Ising model on the Shastry–Sutherland lattice, with J₁, J₂, J₄, J₅ and J₇

The infinite Shastry–Sutherland lattice has sites (1,−2), (−2,−1), (2,1), (−1,2), repeated with periods (6,0) and (0,6), with metric R² = x² + y². Each site has a spin σ = ±1, and H = Σ J σᵢσⱼ, counting each pair once, with couplings labelled by symmetry class.

class | R² | example | pairs per site
1 | 8 | (4,−1) to (2,1) | 1/2
2 | 10 | (2,1) to (−1,2) | 2
4 | 32 | (1,−2) to (5,2) | 1/2
5 | 34 | (1,−2) to (−4,1) | 2
7 | 58 | (−5,−2) to (2,1) | 2

Bound the ground-state energy per site, E₀, for (J₁, J₂, J₄, J₅, J₇) = (3, −1, −1, −2, 3), (−4, 1, 1, 1, −2), (20, 3, 22, 20, −3), (4, −1, −1, 1, 1), (−10, −4, −4, 9, −7), (4, 1, 1, −1, 1), (4, −2, 1, 1, −1) and (10, 9, 3, 6, −5).

With spatial averages C = ⟨σᵢσⱼ⟩, the energy per site is E = (1/2)J₁C₁ + 2J₂C₂ + (1/2)J₄C₄ + 2J₅C₅ + 2J₇C₇. An inequality that holds in every state of a small cluster can be averaged over all the cluster's symmetry images. That makes it a linear constraint on these moments in any configuration, periodic or not. Below, a, b, c, … are the values on a cluster's sites, in order, and brackets give the classes of their pairs. Each step adds a constraint that the last optimum violates, and minimizes E again. The steps were picked from a wider search, with the final certificate known.

For (3, −1, −1, −2, 3), E = (3/2)C₁ − 2C₂ − (1/2)C₄ − 4C₅ + 6C₇. Term by term, E ≥ −14 at the moments (C₁, C₂, C₄, C₅, C₇) = (−1, 1, 1, 1, −1).
On the triangle a (4,−1), b (−1,2), c (1,4) [bc in class 1; ab, ac in 5], ⟨(b+c−a)²⟩ = 3 + 2C₁ − 4C₅ ≥ 1, as the sum is odd, so L₁ = 1 + C₁ − 2C₅ ≥ 0. It was −2 at the last optimum; now linear programming gives E ≥ −11 at (1, 1, 1, 1, −1).
On the triangle a (1,−2), b (2,1), c (−2,5) [ab in 2; bc in 4; ac in 7], (a−b+c)² ≥ 1 gives L₂ = 1 − C₂ − C₄ + C₇ ≥ 0. It was −2; now E ≥ −10 at (1, 1, −1, 1, −1).
On (1,−2), (5,2), (−2,5) [ab in 4; ac, bc in 7], (a+b+c)² ≥ 1 gives L₃ = 1 + C₄ + 2C₇ ≥ 0. It was −2; now E ≥ −7 at (1, −1, 1, 1, −1).
On (4,−1), (2,1), (−1,2) [ab in 1; bc in 2; ac in 5], (b+c−a)² ≥ 1 gives L₄ = 1 − C₁ + C₂ − C₅ ≥ 0. It was −2; now E ≥ −19/3 at (−1/3, −1, 1, 1/3, −1).
The certificate is E + 19/3 = (11/6)L₁ + (7/3)L₂ + (11/6)L₃ + (1/3)L₄, in which no term is negative. From above, a search of periodic cells suggests σ = −1 only where x − y ≡ 1, 3, 5, 9, 11, 17, 25, 31, 33 mod 36 (24-site cell). Per cell 4 of 12, 24 of 48, 4 of 12, 8 of 48 and 40 of 48 pairs are antiparallel, and the moments are (1/3, 0, 1/3, 2/3, −2/3), so E₀ = −19/3.
Relative to the ordering energy (a uniformly random configuration’s energy minus this one’s), 19/3, the gap went 121%, 74%, 58%, 11%, 0, and dropping one constraint reopens it to 58% (L₁), 74% (L₂), 58% (L₃) or 11% (L₄). The simpler choice of σ = −1 only where y ≡ 1, 2, 7, 11, 16, 17, 20, 22 mod 24 (16-site cell) has moments (−1/2, −1/4, 1/2, 1/4, −3/4), so the certificate's nonzero term is L₄ = 1, and it lies (1/3)·1 = 1/3 above the lower bound.

For (−4, 1, 1, 1, −2), E = −2C₁ + 2C₂ + (1/2)C₄ + 2C₅ − 4C₇. With L₁ to L₄, E ≥ −21/2 at (1, −1, −1, −1, 1).
On the sites of L₃, (a+b−c)² ≥ 1 gives L₅ = 1 + C₄ − 2C₇ ≥ 0. It was −2; now E ≥ −19/2 at (1, −1, 1, −1, 1).
On the sites of L₂, (a+b−c)² ≥ 1 gives L₆ = 1 + C₂ − C₄ − C₇ ≥ 0. It was −2; now E ≥ −15/2 at (1, −1, −1/3, −1, 1/3).
On (1,−2), (2,1), (5,2) [ab, bc in 2; ac in 4], (a+b+c)² ≥ 1 gives L₇ = 1 + 2C₂ + C₄ ≥ 0. It was −4/3; now E ≥ −7 at (1, −1/2, 0, −1, 1/2).
On the sites of L₄, (a−b+c)² ≥ 1 gives L₈ = 1 − C₁ − C₂ + C₅ ≥ 0. It was −1/2; now E ≥ −6 at (1, −1/2, 0, −1/2, 1/2).
The certificate is E + 6 = (9/8)L₅ + (7/4)L₆ + (9/8)L₇ + 2L₈. Take σ = −1 only where x − y ≡ 1, 5, 7, 11, 15, 21 mod 24 (16-site cell). Per cell 0 of 8, 24 of 32, 4 of 8, 24 of 32 and 8 of 32 pairs are antiparallel, which matches the optimum, so E₀ = −6.
Relative to the ordering energy, 6, the gap went 75%, 58%, 25%, 17%, 0, and dropping one constraint reopens it to 25% (L₅), 58% (L₆), 25% (L₇) or 17% (L₈). For general couplings the multipliers are (J₄ − 2J₂ − 2J₅ − 6J₇)/8 on L₅, (2J₂ − J₄ + 2J₅ − 2J₇)/4 on L₆, (6J₂ + J₄ + 6J₅ + 2J₇)/8 on L₇, 2J₅ on L₈ and (−J₁ − 4J₅)/2 on (1 − C₁). Varying J₂ alone, the proof holds for −1/2 ≤ J₂ ≤ 11/2. Below −1/2 the structure is beaten by σ = +1 everywhere, with moments (1, 1, 1, 1, 1). Above 11/2 it is beaten by σ = −1 only where x ≡ 1 mod 2 (4-site cell), with moments (1, −1, 1, −1, −1).

For (20, 3, 22, 20, −3), E = 10C₁ + 6C₂ + 11C₄ + 40C₅ − 6C₇. With L₁ to L₈, E ≥ −61 at (−1, 0, −1, −1, 0).
On the sites of L₁, (a+b+c)² ≥ 1 gives L₉ = 1 + C₁ + 2C₅ ≥ 0. It was −2; now E ≥ −103/3 at (1/3, 0, −1, −2/3, 0).
The certificate is E + 103/3 = 3L₅ + (19/3)L₇ + (20/3)L₈ + (50/3)L₉ + (5/3)(1 + C₄). Take σ = −1 only where y ≡ 1, 2, 4 mod 9 (12-site cell). Per cell 2 of 6, 12 of 24, 6 of 6, 20 of 24 and 12 of 24 pairs are antiparallel, which matches the optimum, so E₀ = −103/3.
Relative to the ordering energy, 103/3, the gap went 78%, 0, and dropping one constraint reopens it to 17% (L₅), 37% (L₇), 19% (L₈) or 78% (L₉). As C₅ = −2/3 + (1/6)L₇ + (1/3)L₈ + (1/3)L₉ − (1/6)(1 + C₄), any configuration within ε of E₀ has −2/3 − (1/10)ε ≤ C₅ ≤ −2/3 + (1/20)ε.

For (4, −1, −1, 1, 1), E = 2C₁ − 2C₂ − (1/2)C₄ + 2C₅ + 2C₇. With L₁ to L₉, E ≥ −9/2 at (−1, 1, −1/3, 0, −1/3).
On (2,1), (−1,2), (1,4) [bc in 1; ab, ac in 2], (b+c−a)² ≥ 1 gives L₁₀ = 1 + C₁ − 2C₂ ≥ 0. It was −2; now E ≥ −7/2 at (−1, 0, 1/3, 0, −2/3).
The certificate is E + 7/2 = L₂ + (1/2)L₃ + L₉ + (1/2)L₁₀ + (1/2)(1 + C₁). Take σ = −1 only where y ≡ 1, 2, 7 mod 9 (12-site cell). Per cell 6 of 6, 12 of 24, 2 of 6, 12 of 24 and 20 of 24 pairs are antiparallel, which matches the optimum, so E₀ = −7/2.
Relative to the ordering energy, 7/2, the gap went 29%, 0, and dropping one constraint reopens it to 29% (L₂), 14% (L₃), 57% (L₉) or 29% (L₁₀). As C₂ = −(1/2)L₁₀ + (1/2)(1 + C₁), any configuration within ε of E₀ has −ε ≤ C₂ ≤ ε.

For (−10, −4, −4, 9, −7), E = −5C₁ − 8C₂ − 2C₄ + 18C₅ − 14C₇. With L₁ to L₁₀, E ≥ −26 at (0, 1/2, 2/3, −1/2, 5/6).
On a (−2,−1), b (5,2), c (2,1), d (−5,4) [bc in 2; da in 5; ab, cd in 7], one of a = b, b = c, c = d, d ≠ a must fail. Their failure rates obey 2(1 − C₇)/2 + (1 − C₂)/2 + (1 + C₅)/2 ≥ 1, or L₁₁ = 2 − C₂ + C₅ − 2C₇ ≥ 0. It was −2/3; now E ≥ −71/3 at (1/3, 0, 1/3, −2/3, 2/3).
The certificate is E + 71/3 = (5/3)L₅ + (11/3)L₆ + (49/6)L₈ + (19/6)L₉ + (7/2)L₁₁. Take σ = −1 only where x − y ≡ 1, 3, 7, 13, 17, 23, 27, 29, 33 mod 36 (24-site cell). Per cell 4 of 12, 24 of 48, 4 of 12, 40 of 48 and 8 of 48 pairs are antiparallel, which matches the optimum, so E₀ = −71/3.
Relative to the ordering energy, 71/3, the gap went 9.9%, 0, and dropping one constraint reopens it to 5.6% (L₅), 31% (L₆), 37% (L₈), 11% (L₉) or 9.9% (L₁₁). For general couplings the multipliers are (6J₂ + 2J₄ + 2J₅ − J₁ − 2J₇)/6 on L₅, (6J₂ + 2J₅ − J₁ − J₄ − 2J₇)/6 on L₆, (6J₂ + J₄ + 10J₅ + 2J₇ − 5J₁)/12 on L₈, (J₁ + 6J₂ + J₄ + 10J₅ + 2J₇)/12 on L₉ and (J₁ − 6J₂ − J₄ − 2J₅ − 2J₇)/4 on L₁₁. Varying J₄ alone, the proof holds for −9 ≤ J₄ ≤ 10. Below −9 the structure is beaten by σ = −1 only where 3x + y ≡ 1, 3 mod 8 (16-site cell), with moments (0, 1/2, 1, −1/2, 1/2).

For (4, 1, 1, −1, 1), E = 2C₁ + 2C₂ + (1/2)C₄ − 2C₅ + 2C₇. With L₁ to L₁₁, E ≥ −11/2 at (−1, −1, 1, 0, −1).
On the sites of L₁₀, (a+b+c)² ≥ 1 gives L₁₂ = 1 + C₁ + 2C₂ ≥ 0. It was −2; now E ≥ −10/3 at (0, −1/2, 2/3, 1/2, −5/6).
On a (1,4), b (4,−1), c (1,−2), d (8,1) [bc in 2; ab in 5; cd, da in 7], one of a = b, b ≠ c, c ≠ d, d ≠ a must fail. Their failure rates obey (1 − C₅)/2 + (1 + C₂)/2 + 2(1 + C₇)/2 ≥ 1, or L₁₃ = 2 + C₂ − C₅ + 2C₇ ≥ 0. It was −2/3; now E ≥ −13/4 at (−1/2, −1/4, 1/2, 1/4, −3/4).
The certificate is E + 13/4 = (15/16)L₁ + (1/4)L₂ + (3/4)L₃ + (17/16)L₁₂ + (1/8)L₁₃. Take σ = −1 only where y ≡ 1, 2, 7, 11, 16, 17, 20, 22 mod 24 (16-site cell). Per cell 6 of 8, 20 of 32, 2 of 8, 12 of 32 and 28 of 32 pairs are antiparallel, which matches the optimum, so E₀ = −13/4.
Relative to the ordering energy, 13/4, the gap went 69%, 2.6%, 0, and dropping one constraint reopens it to 54% (L₁), 7.7% (L₂), 38% (L₃), 38% (L₁₂) or 2.6% (L₁₃). For general couplings the multipliers are (3J₁ − 6J₂ + J₄ − 10J₅ − 2J₇)/16 on L₁, (J₁ − 2J₂ − J₄ + 2J₅ + 2J₇)/4 on L₂, (J₁ − 2J₂ + J₄ + 2J₅ + 2J₇)/4 on L₃, (5J₁ + 6J₂ − J₄ + 10J₅ + 2J₇)/16 on L₁₂ and (6J₂ + 2J₇ − 3J₁ − J₄ − 6J₅)/8 on L₁₃. Varying J₂ alone, the proof holds for 5/6 ≤ J₂ ≤ 3/2. Below 5/6 the structure is beaten by σ = −1 only where y ≡ 1, 2, 7 mod 9 (12-site cell), with moments (−1, 0, 1/3, 0, −2/3). Above 3/2 it is beaten by σ = −1 only at (1,−14), (4,−13), (1,−8), (4,−7), (5,−4), (1,−2), (−10,1), (−4,1), (2,1), (−1,2), (5,2), (−8,5), with periods (6,6), (18,−18) (24-site cell), with moments (−1/3, −1/3, 1/3, 1/3, −2/3).

For (4, −2, 1, 1, −1), E = 2C₁ − 4C₂ + (1/2)C₄ + 2C₅ − 2C₇. With L₁ to L₁₃, E ≥ −4 at (0, 1/2, 0, −1/2, 1/2).
On a (1,−2), b (−2,−1), c (4,−1), d (2,1), e (5,2), f (1,4) [cd in 1; ab, ac, ad, ce, de, df in 2; bd, ef in a further class 3, with R² = 20; ae in 4; bf, cf in 5; af, bc in a further class 6, with R² = 36; be in 7], ⟨(b+c+d+f−a−e)²⟩ = 6 + 2C₁ − 8C₂ + 2C₄ + 4C₅ − 2C₇, so L₁₄ = 3 + C₁ − 4C₂ + C₄ + 2C₅ − C₇ ≥ 0. It was −1/2; now E ≥ −39/10 at (−1/5, 2/5, 1/5, −2/5, 3/5).
On a (−5,−2), b (4,−1), c (2,1), d (−1,2), e (1,4), f (−2,5), add these lines, whose means follow the arrows:
  2de − bc → C₁
  −2(cd + ce + df + ef) → −8C₂
  2cf + ad → 3C₄
  bd + be → 2C₅
  −(ac + af) → −2C₇
  ae − bf → 0, in a further class 9′, with R² = 72
Over 2⁶ states the least sum is −4, so L₁₅ = 4 + C₁ − 8C₂ + 3C₄ + 2C₅ − 2C₇ ≥ 0. It was −4/5; now E ≥ −23/6 at (−1/3, 1/3, 1/3, −1/3, 2/3).
The certificate is E + 23/6 = (1/4)L₅ + (7/12)L₉ + (4/3)L₁₀ + (2/3)L₁₁ + (1/12)L₁₅. Take σ = −1 only at (1,−8), (1,−2), (−2,−1), (2,1), (8,1), (14,1), (−7,2), (−1,2), (5,2), (1,4), (−8,5), (−2,5), with periods (6,6), (18,−18) (24-site cell). Per cell 8 of 12, 16 of 48, 4 of 12, 32 of 48 and 8 of 48 pairs are antiparallel, which matches the optimum, so E₀ = −23/6.
Relative to the ordering energy, 23/6, the gap went 4.3%, 1.7%, 0, and dropping one constraint reopens it to 8.7% (L₅), 24% (L₉), 33% (L₁₀), 7.0% (L₁₁) or 1.7% (L₁₅). The simpler choice of σ = −1 only where y ≡ 1, 2, 5, 8, 16, 19, 22, 23 mod 24 (16-site cell) has moments (−1/2, 1/4, 1/2, −1/4, 3/4), so the certificate's nonzero term is L₁₅ = 1, and it lies (1/12)·1 = 1/12 above the lower bound.

For (10, 9, 3, 6, −5), E = 5C₁ + 18C₂ + (3/2)C₄ + 12C₅ − 10C₇. With L₁ to L₁₅, E ≥ −62/3 at (2/3, −1/2, 0, −5/6, 1/2).
On a (−2,−1), b (5,2), c (4,−1), d (1,4) [bc in 2; cd, da in 5; ab in 7], one of a = b, b ≠ c, c ≠ d, d ≠ a must fail. Their failure rates obey (1 − C₇)/2 + (1 + C₂)/2 + 2(1 + C₅)/2 ≥ 1, or L₁₆ = 2 + C₂ + 2C₅ − C₇ ≥ 0. It was −2/3; now E ≥ −20 at (0, −1/2, 0, −1/2, 1/2).
On a (2,−5), b (1,−2), c (4,−1), d (2,1), e (−1,2), f (5,2), add:
  cd → C₁
  bc + cf + de + df → 4C₂
  2ce → 2C₅
  −(ae + af) → −2C₇
  be − ac → 0, in class 3
  ef − ad → 0, in class 6
Over 2⁶ states the least sum is −3, so L₁₇ = 3 + C₁ + 4C₂ + 2C₅ − 2C₇ ≥ 0. It was −1; now E ≥ −97/6 at (1/3, −1/3, −1/3, −2/3, 1/3).
The certificate is E + 97/6 = (2/3)L₅ + (5/6)L₇ + (7/6)L₉ + L₁₆ + (23/6)L₁₇. Take σ = −1 only at (4,−13), (4,−7), (2,1), (8,1), (14,1), (−13,2), (−7,2), (−1,2), (5,2), (1,4), (−8,5), (1,10), with periods (6,6), (18,−18) (24-site cell). Per cell 4 of 12, 32 of 48, 8 of 12, 40 of 48 and 16 of 48 pairs are antiparallel, which matches the optimum, so E₀ = −97/6.
Relative to the ordering energy, 97/6, the gap went 28%, 24%, 0, and dropping one constraint reopens it to 5.5% (L₅), 5.2% (L₇), 11% (L₉), 1.4% (L₁₆) or 24% (L₁₇). As C₄ = −1/3 + (1/3)L₅ + (2/3)L₇ + (1/3)L₉ − (1/3)L₁₇, any configuration within ε of E₀ has −1/3 − (2/23)ε ≤ C₄ ≤ −1/3 + (4/5)ε.

The searches whose results were kept took 0.5 s.